Chiral XY chain with a biquadratic coupling in the potential 0.4(1 − cos 2x) + 0.2(1 − cos 3x)

An infinite classical chain has planar spins at angles xᵢ, and H = Σ [W(xᵢ₊₁ − xᵢ) + V(xᵢ)], with W(d) = 1 − cos(d − a) + 0.2(1 − cos 2d) and V(x) = 0.4(1 − cos 2x) + 0.2(1 − cos 3x). Bound the least energy per site, E₀, over all configurations and mean twists, for a = 35°, 60°, 80°, 105°, 145° and 170°.

Bounds are rounded outwards (lower ones down, upper ones up) after allowing for numerical error, so even a round value can move by one in the last place. Gaps come from the printed bounds.

Give the link from x to y the energy W(y − x) + (V(x) + V(y))/2 + u(y) − u(x). For any bounded u the last two terms telescope, so the cheapest link bounds E₀ from below. The symmetry (x, y) → (−y, −x) allows an odd u, so take u = Σ bₘ sin mx, with m = 1 to n. A linear program chooses the bₘ, and interval arithmetic on a refined grid, with a bound on the curvature between its points, proves each minimum. By periodicity only |y − x − a| ≤ π matters.

For a = 35°, the trial state, from a search of periodic ones, has every x = 0°. It gives E₀ ≤ 0.18085, while states with mean steps of 51.4° and 60° lie 283% and 317% higher (such comparisons use unrounded energies, and omit rivals with periods over 7 sites, which can lie closer or slightly lower). With u = 0 a cheapest link runs from about −7° to 7°, and changes sin x by 0.24, which a chain cannot do on average. Percentages are relative to the upper bound.

n | bₘ | lower bound | gap
0 | – | 0.1147 | 37%
1 | 0.557 | 0.18079 | 0.033%

For a = 60°, the trial state has every x = 0°. It gives E₀ ≤ 0.50001, while states with mean steps of 51.4° and 60° lie 38% and 41% higher. With u = 0 a cheapest link runs from about −11° to 11°, and changes sin x by 0.38.

n | bₘ | lower bound | gap
0 | – | 0.329 | 34%
1 | 0.27 | 0.4163 | 17%
2 | 0.487, 0.185 | 0.49998 | 0.0060%

For a = 80°, the trial state takes x = 0°, 18.3°, 142.7°, 217.3°, 341.7° and repeats 360° further on, a mean step of 72°. It gives E₀ ≤ 0.75775, while states with mean steps of 60° and 90° lie 0.50% and 0.63% higher. With u = 0 a cheapest link runs from about −15° to 15°, and changes sin x by 0.52. A step is skipped if the linear program's unrounded optimum gains under 0.1% on the step before.

n | bₘ | lower bound | gap
0 | – | 0.569 | 25%
1 | 0.127 | 0.630 | 17%
2 | 0.201, 0.102 | 0.7356 | 2.9%
3 | – | gains under 0.1% | –
5 | not listed | 0.75227 | 0.72%
8 | not listed | 0.75651 | 0.16%

For a = 105°, the trial state takes x = 0°, 135.4°, 224.6° and repeats 360° further on, a mean step of 120°. It gives E₀ ≤ 0.67303, while states with mean steps of 102.9° and 144° lie 7.7% and 12% higher. With u = 0 a cheapest link runs from about 4° to 141°, and changes sin x by 0.56.

n | bₘ | lower bound | gap
0 | – | 0.555 | 18%
1 | 0.168 | 0.6247 | 7.2%
2 | 0, −0.11 | 0.66910 | 0.58%
3 | −0.015, −0.097, 0.033 | 0.67296 | 0.010%

For a = 145°, the trial state takes x = 0°, 180° and repeats 360° further on, a mean step of 180°. It gives E₀ ≤ 0.38085, while states with mean steps of 154.3° and 144° lie 29% and 43% higher. With u = 0 a cheapest link runs from about −160° to 0°, and changes sin x by 0.34.

n | bₘ | lower bound | gap
0 | – | 0.277 | 27%
1 | 0.1 | 0.2994 | 21%
2 | 0, −0.28 | 0.38078 | 0.018%

For a = 170°, the trial state takes x = 0°, 180° and repeats 360° further on, a mean step of 180°. It gives E₀ ≤ 0.21520, while states with mean steps of 154.3° and 144° lie 115% and 162% higher. With u = 0 a cheapest link runs from about −174° to 0°, and changes sin x by 0.10.

n | bₘ | lower bound | gap
0 | – | 0.20625 | 4.2%
1 | 0.04 | 0.20826 | 3.2%
2 | 0, −0.08 | 0.21513 | 0.033%

The lower bounds took 4 s.